BC⁹⁺ at a bond length of 0.2: a two-sided bound from Temple's inequality, with a James–Coolidge function

Electrons 1 and 2 move around two fixed nuclei on the z axis: A, of charge 6, at z = −0.1, and B, of charge 5, at z = 0.1. Electron 1's distances from them are a₁ and b₁, electron 2's are a₂ and b₂, u is the distance between the electrons, and ∇ acts on the coordinates of both. E is the ground-state energy. In atomic units, without the constant Coulomb energy between A and B,
  H = −∇²/2 + V, with V = −6/a₁ − 6/a₂ − 5/b₁ − 5/b₂ + 1/u.
The task is to bound E from both sides, without a basis set. Proved bounds are rounded outwards at each step, starting from unrounded values, and the window comes from the printed bounds.

Use the prolate spheroidal coordinates λ₁ = (a₁ + b₁)/0.2 and μ₁ = (a₁ − b₁)/0.2, let p₁ = λ₁² − μ₁², and likewise for electron 2, so that V = 1/u − 110λ₁/p₁ − 110λ₂/p₂ + 10μ₁/p₁ + 10μ₂/p₂. The ground state is unique and positive, so it is a function of λ₁, μ₁, λ₂, μ₂ and u that is symmetric in 1 and 2. With Δ = ∇²,
  |∇λ₁|² = 100(λ₁² − 1)/p₁, |∇μ₁|² = 100(1 − μ₁²)/p₁, |∇u|² = 2, Δλ₁ = 200λ₁/p₁, Δμ₁ = −200μ₁/p₁, Δu = 4/u,
  ∇λ₁·∇u = (λ₁(p₁ − λ₂² − μ₂² + 100u²) + 2λ₂μ₁μ₂)/(2up₁),
  ∇μ₁·∇u = −(μ₁(−p₁ − λ₂² − μ₂² + 100u²) + 2λ₁λ₂μ₂)/(2up₁),
and likewise with 1 and 2 exchanged. The other products of gradients are 0.

Let E₁ be the next level among states of this form. On these states (H − E)(H − E₁) ≥ 0, as no level lies between. For a trial state with mean ⟨H⟩ < E₁ and variance σ² = ⟨H²⟩ − ⟨H⟩², that gives
  ⟨H⟩ − σ²/(E₁ − ⟨H⟩) ≤ E ≤ ⟨H⟩ (Temple's inequality).
E₁ may be replaced by a proved lower bound that is still above ⟨H⟩, but not by a variational estimate, which is too high. So first bound E₁ from below.

Leaving out the repulsion can only lower each level, and leaves sums of two orbital energies. The two orbitals have opposite angular momenta about the axis, and a larger angular momentum costs more. The lowest such state of this form is 1σ², and every other is at least as high as 1σ2σ or 1π².

To bound the orbital energies from below, let T = (k² − ∇²)/2 for one electron, and let −U be its attraction to the nuclei. By the Birman–Schwinger principle, it has as many levels below −k²/2 as kT⁻¹U has eigenvalues above k. For one nucleus of charge Z, that operator's eigenvalues are Z/n, and its eigenfunctions are the Sturmians of shell n, which are hydrogen-like orbitals that all have the exponent k. Keep the shells n ≤ N on each nucleus, and raise its other eigenvalues to Z/(N + 1). The result is the constant 11/(N + 1) plus an operator of finite rank, whose eigenvalues come from the Sturmians' overlaps, such as (1 + kR) exp(−kR) for two 1s Sturmians a distance R apart. Solving for k, separately for each parity in x and y, gives these lower bounds:
  orbital | N = 1 | N = 2 | N = 3
  1σ | −44.84 | −43.30 | −42.94
  2σ | −21.25 | −18.21 | −17.71
  1π | −15.14 | −14.35 | −14.26
Those for N = 3 were verified in interval arithmetic. They give −60.65 for 1σ2σ and −28.52 for 1π², which proves E₁ ≥ −60.65.

Now take ψ = P exp(−S), with P a polynomial and S = α(λ₁ + λ₂) + β(μ₁ + μ₂). Then
  Hψ = (WP + ∇S·∇P − ΔP/2) exp(−S), with W = V + ΔS/2 − |∇S|²/2.
If every term of P has a factor 1 + u/2 or u², the pole 1/u cancels. The variance is the mean square of Hψ/ψ − ⟨H⟩, the deviation of the local energy. The tables of regions show where that is large, but do not steer the search. Each round screens the unused terms in a fixed list of 46, with rough integrals and exponents. It shortlists the three that look best and, at random, up to three that look poorer, optimizes these more accurately, and keeps whichever gives the least σ². From round 4 on, it also keeps the runner-up, not counting near-ties, if that cuts σ² by a further 12% or so. For each state that is kept, P is optimized again after S is rounded. These rounds are only computed, and the last state is then treated rigorously.

Start with S = 0.88(λ₁ + λ₂) + 0.16(μ₁ + μ₂) and P = 1 + u/2.
Then ⟨H⟩ ≈ −80.2 and σ² ≈ 120. Temple's correction is about 120/20 ≈ 6.0.

Round 1. Of five regions, which may overlap, these have the largest shares of the variance:
  region | probability | share of σ² | mean deviation there
  u < 0.2 | 28% | 45% | 1
  an electron within 0.05 of a nucleus | 8% | 57% | −16
  μ₁μ₂ < −0.4 | 10% | 23% | −10
With the parameters that minimize σ² for each shortlisted term:
  term | its coefficient | ⟨H⟩ | σ²
  u²(λ₁μ₁ + λ₂μ₂) | no gain (meaning under about 1%)
  u⁴(μ₁ + μ₂) | no gain
  (1 + u/2)(λ₁μ₁² + λ₂μ₂²) | 0.13 | −80.51 | 25.6
  (1 + u/2)(μ₁² + μ₂²) | 0.15 | −80.67 | 4.38
  (1 + u/2)(λ₁μ₂² + λ₂μ₁²) | 0.053 | −80.61 | 26.8
Keep (1 + u/2)(μ₁² + μ₂²). Rounded, S = 0.85(λ₁ + λ₂) + 0.11(μ₁ + μ₂) and P = (1 + u/2)(1 + 0.15(μ₁² + μ₂²)).
Then ⟨H⟩ ≈ −80.66 and σ² ≈ 4.5. Temple's correction is about 4.5/20 ≈ 0.23.

Round 2. Of five regions, which may overlap, these have the largest shares of the variance:
  region | probability | share of σ² | mean deviation there
  u < 0.2 | 26% | 44% | −1.7
  an electron over 0.3 from both nuclei | 21% | 29% | 1.5
  μ₁μ₂ > 0.4 | 10% | 20% | −1.4
With the parameters that minimize σ² for each shortlisted term:
  term | its coefficient | ⟨H⟩ | σ²
  u³(μ₁²μ₂ + μ₁μ₂²) | no gain
  (1 + u/2)(λ₁μ₁μ₂ + λ₂μ₁μ₂) | 0.0041 | −80.67 | 4.25
  u² | −0.52 | −80.70 | 1.93
  u²(λ₁ + λ₂) | −0.060 | −80.70 | 2.76
  u³ | −0.57 | −80.70 | 3.02
  μ₁μ₂(1 + u/2) | 0.0079 | −80.67 | 4.34
Keep u². Rounded, S = 0.84(λ₁ + λ₂) + 0.11(μ₁ + μ₂) and P = (1 + u/2)(1 + 0.15(μ₁² + μ₂²)) − 0.5u².
Then ⟨H⟩ ≈ −80.70 and σ² ≈ 2.0. Temple's correction is about 2.0/20 ≈ 0.10.

Round 3. Of five regions, which may overlap, these have the largest shares of the variance:
  region | probability | share of σ² | mean deviation there
  u < 0.2 | 27% | 39% | −0.5
  an electron within 0.05 of a nucleus | 8% | 38% | within ±0.05
  μ₁μ₂ > 0.4 | 11% | 27% | −0.1
With the parameters that minimize σ² for each shortlisted term:
  term | its coefficient | ⟨H⟩ | σ²
  u²(λ₁ + λ₂) | no gain
  (1 + u/2)(λ₁²λ₂ + λ₁λ₂²) | no gain
  μ₁μ₂u² | −0.13 | −80.70 | 1.80
  (1 + u/2)(λ₁² + λ₂²) | −0.0025 | −80.71 | 1.76
  u³ | 0.27 | −80.70 | 1.83
  u²(λ₁μ₂ + λ₂μ₁) | no gain
Keep (1 + u/2)(λ₁² + λ₂²). Rounded, S = 0.834(λ₁ + λ₂) + 0.107(μ₁ + μ₂) and P = (1 + u/2)(1 + 0.15(μ₁² + μ₂²) − 0.003(λ₁² + λ₂²)) − 0.4u².
Then ⟨H⟩ ≈ −80.71 and σ² ≈ 1.8. Temple's correction is about 1.8/20 ≈ 0.090.

Round 4. Of five regions, which may overlap, these have the largest shares of the variance:
  region | probability | share of σ² | mean deviation there
  u < 0.2 | 27% | 42% | −0.5
  an electron within 0.05 of a nucleus | 9% | 41% | 0.3
  μ₁μ₂ > 0.4 | 11% | 25% | −0.2
With the parameters that minimize σ² for each shortlisted term:
  term | its coefficient | ⟨H⟩ | σ²
  μ₁μ₂u² | −0.10 | −80.71 | 1.69
  (1 + u/2)(λ₁λ₂μ₁ + λ₁λ₂μ₂) | no gain
  u²(λ₁² + λ₂²) | 0.0059 | −80.71 | 1.60
  u³ | 0.41 | −80.71 | 1.55
  μ₁μ₂(1 + u/2) | no gain
One more, within 2% of the best, is left out of the table.
Keep u³. Rounded, S = 0.83(λ₁ + λ₂) + 0.11(μ₁ + μ₂) and P = (1 + u/2)(1 + 0.15(μ₁² + μ₂²) − 0.003(λ₁² + λ₂²)) − 0.7u² + 0.4u³.
Then ⟨H⟩ ≈ −80.71 and σ² ≈ 1.6. Temple's correction is about 1.6/20 ≈ 0.080.

Round 5. Of five regions, which may overlap, these have the largest shares of the variance:
  region | probability | share of σ² | mean deviation there
  u < 0.2 | 27% | 35% | −0.1
  an electron within 0.05 of a nucleus | 9% | 46% | 0.2
  an electron over 0.3 from both nuclei | 20% | 27% | 0.2
With the parameters that minimize σ² for each shortlisted term:
  term | its coefficient | ⟨H⟩ | σ²
  u²(μ₁² + μ₂²) | −0.11 | −80.71 | 1.24
  u²(λ₁μ₂² + λ₂μ₁²) | −0.023 | −80.71 | 1.23
  (1 + u/2)(λ₁ + λ₂) | 0.081 | −80.71 | 1.09
  u⁴(μ₁ + μ₂) | no gain
Keep (1 + u/2)(λ₁ + λ₂). Rounded, S = 0.881(λ₁ + λ₂) + 0.107(μ₁ + μ₂) and P = (1 + u/2)(1 + 0.19(μ₁² + μ₂²) − 0.008(λ₁² + λ₂²) + 0.082(λ₁ + λ₂)) − 0.9u² + 0.6u³.
Then ⟨H⟩ ≈ −80.71 and σ² ≈ 1.1. Temple's correction is about 1.1/20 ≈ 0.055.

Round 6. With the parameters that minimize σ² for each shortlisted term:
  term | its coefficient | ⟨H⟩ | σ²
  u³(μ₁² + μ₂²) | no gain
  u²(λ₁²μ₁ + λ₂²μ₂) | no gain
  (1 + u/2)(λ₁³ + λ₂³) | 0.0014 | −80.713 | 0.931
  μ₁μ₂u² | −0.16 | −80.712 | 0.993
  (1 + u/2)(μ₁³ + μ₂³) | 0.0064 | −80.711 | 0.966
The table's best two together give σ² ≈ 0.811.
Keep (1 + u/2)(λ₁³ + λ₂³) and (1 + u/2)(μ₁³ + μ₂³). Rounded, S = 0.876(λ₁ + λ₂) + 0.113(μ₁ + μ₂) and P = (1 + u/2)(1 + 0.19(μ₁² + μ₂²) − 0.019(λ₁² + λ₂²) + 0.0955(λ₁ + λ₂) + 0.0014(λ₁³ + λ₂³) + 0.0063(μ₁³ + μ₂³)) − 0.8u² + 0.5u³.
Then ⟨H⟩ ≈ −80.713 and σ² ≈ 0.84. Temple's correction is about 0.84/20 ≈ 0.042.

Round 7. Of five regions, which may overlap, these have the largest shares of the variance:
  region | probability | share of σ² | mean deviation there
  u < 0.2 | 28% | 49% | within ±0.05
  an electron within 0.05 of a nucleus | 9% | 39% | 0.3
  μ₁μ₂ > 0.4 | 11% | 29% | within ±0.05
With the parameters that minimize σ² for each shortlisted term:
  term | its coefficient | ⟨H⟩ | σ²
  μ₁μ₂u² | −0.16 | −80.713 | 0.719
  (1 + u/2)(λ₁λ₂μ₁ + λ₁λ₂μ₂) | no gain
  u³(λ₁ + λ₂) | −0.074 | −80.713 | 0.746
  u²(λ₁² + λ₂²) | −0.013 | −80.714 | 0.737
Keep μ₁μ₂u². Rounded, S = 0.882(λ₁ + λ₂) + 0.114(μ₁ + μ₂) and P = (1 + u/2)(1 + 0.19(μ₁² + μ₂²) − 0.019(λ₁² + λ₂²) + 0.105(λ₁ + λ₂) + 0.0015(λ₁³ + λ₂³) + 0.007(μ₁³ + μ₂³)) − 0.8u² + 0.4u³ − 0.16μ₁μ₂u².
Then ⟨H⟩ ≈ −80.713 and σ² ≈ 0.74. Temple's correction is about 0.74/20 ≈ 0.037.

Round 8. With the parameters that minimize σ² for each shortlisted term:
  term | its coefficient | ⟨H⟩ | σ²
  u²(μ₁ + μ₂) | no gain
  u²(λ₁²μ₂ + λ₂²μ₁) | no gain
  u²(λ₁μ₁μ₂ + λ₂μ₁μ₂) | 0.049 | −80.714 | 0.673
  u²(λ₁μ₂² + λ₂μ₁²) | −0.0085 | −80.713 | 0.708
Two more, within 2% of the best, are left out of the table.
Keep u²(λ₁μ₁μ₂ + λ₂μ₁μ₂). Rounded, S = 0.879(λ₁ + λ₂) + 0.114(μ₁ + μ₂) and P = (1 + u/2)(1 + 0.19(μ₁² + μ₂²) − 0.018(λ₁² + λ₂²) + 0.1(λ₁ + λ₂) + 0.0014(λ₁³ + λ₂³) + 0.007(μ₁³ + μ₂³)) − 0.9u² + 0.5u³ − 0.4μ₁μ₂u² + 0.05u²(λ₁μ₁μ₂ + λ₂μ₁μ₂).
Then ⟨H⟩ ≈ −80.714 and σ² ≈ 0.68. Temple's correction is about 0.68/20 ≈ 0.034.

Round 9. Of five regions, which may overlap, these have the largest shares of the variance:
  region | probability | share of σ² | mean deviation there
  u < 0.2 | 28% | 51% | within ±0.05
  an electron within 0.05 of a nucleus | 9% | 43% | 0.2
  μ₁μ₂ > 0.4 | 11% | 38% | −0.1
With the parameters that minimize σ² for each shortlisted term:
  term | its coefficient | ⟨H⟩ | σ²
  (1 + u/2)(λ₁μ₁ + λ₂μ₂) | 0.0028 | −80.714 | 0.664
  (1 + u/2)(λ₁μ₂² + λ₂μ₁²) | 0.0064 | −80.714 | 0.630
Two more, within 2% of the best, are left out of the table.
Keep (1 + u/2)(λ₁μ₂² + λ₂μ₁²). Rounded, S = 0.903(λ₁ + λ₂) + 0.114(μ₁ + μ₂) and P = (1 + u/2)(1 + 0.195(μ₁² + μ₂²) − 0.019(λ₁² + λ₂²) + 0.14(λ₁ + λ₂) + 0.0015(λ₁³ + λ₂³) + 0.0073(μ₁³ + μ₂³) + 0.006(λ₁μ₂² + λ₂μ₁²)) − u² + 0.6u³ − 0.46μ₁μ₂u² + 0.06u²(λ₁μ₁μ₂ + λ₂μ₁μ₂).
Then ⟨H⟩ ≈ −80.714 and σ² ≈ 0.65. Temple's correction is about 0.65/20 ≈ 0.033.

Round 10. With the parameters that minimize σ² for each shortlisted term:
  term | its coefficient | ⟨H⟩ | σ²
  u²(μ₁² + μ₂²) | −0.099 | −80.714 | 0.581
  u³(μ₁² + μ₂²) | −0.12 | −80.714 | 0.602
  u²(λ₁λ₂μ₁ + λ₁λ₂μ₂) | no gain
  u²(λ₁μ₂² + λ₂μ₁²) | −0.019 | −80.714 | 0.596
Keep u²(μ₁² + μ₂²). Rounded, S = 0.9(λ₁ + λ₂) + 0.114(μ₁ + μ₂) and P = (1 + u/2)(1 + 0.19(μ₁² + μ₂²) − 0.019(λ₁² + λ₂²) + 0.135(λ₁ + λ₂) + 0.0015(λ₁³ + λ₂³) + 0.007(μ₁³ + μ₂³) + 0.01(λ₁μ₂² + λ₂μ₁²)) − 0.9u² + 0.5u³ − 0.5μ₁μ₂u² + 0.06u²(λ₁μ₁μ₂ + λ₂μ₁μ₂) − 0.1u²(μ₁² + μ₂²).
Then ⟨H⟩ ≈ −80.714 and σ² ≈ 0.60. Temple's correction is about 0.60/20 ≈ 0.030.

Round 11. Of five regions, which may overlap, these have the largest shares of the variance:
  region | probability | share of σ² | mean deviation there
  u < 0.2 | 28% | 48% | within ±0.05
  an electron within 0.05 of a nucleus | 9% | 47% | 0.4
  μ₁μ₂ > 0.4 | 11% | 28% | −0.1
With the parameters that minimize σ² for each shortlisted term:
  term | its coefficient | ⟨H⟩ | σ²
  (1 + u/2)(λ₁²λ₂ + λ₁λ₂²) | −0.00034 | −80.714 | 0.561
  (1 + u/2)(λ₁λ₂μ₁ + λ₁λ₂μ₂) | no gain
  (1 + u/2)(λ₁μ₁² + λ₂μ₂²) | 0.0088 | −80.714 | 0.545
One more, within 2% of the best, is left out of the table.
Keep (1 + u/2)(λ₁μ₁² + λ₂μ₂²). Rounded, S = 0.911(λ₁ + λ₂) + 0.114(μ₁ + μ₂) and P = (1 + u/2)(1 + 0.18(μ₁² + μ₂²) − 0.018(λ₁² + λ₂²) + 0.15(λ₁ + λ₂) + 0.0014(λ₁³ + λ₂³) + 0.008(μ₁³ + μ₂³) + 0.013(λ₁μ₂² + λ₂μ₁²) + 0.009(λ₁μ₁² + λ₂μ₂²)) − u² + 0.6u³ − 0.6μ₁μ₂u² + 0.07u²(λ₁μ₁μ₂ + λ₂μ₁μ₂) − 0.13u²(μ₁² + μ₂²).
Then ⟨H⟩ ≈ −80.714 and σ² ≈ 0.56. Temple's correction is about 0.56/20 ≈ 0.028.
In one more round, the best shortlisted term cuts σ² by less than 4%, so stop here.

For the last state kept, Neumann's expansion of 1/u reduces the integrals to one dimension, where they were enclosed in interval arithmetic. One term of (Hψ)² has a factor 1/u², which that expansion can't treat. It is the square of a vector's component along the line between the electrons, and where they are close it was bounded by the whole vector's square, which adds a little to the variance. The result is ⟨H⟩ ≈ −80.71446 and σ² ≤ 0.565. Temple's correction is at most 0.565/20.0 ≤ 0.0283, which proves −80.7428 ≤ E ≤ −80.7144, a window of 0.028.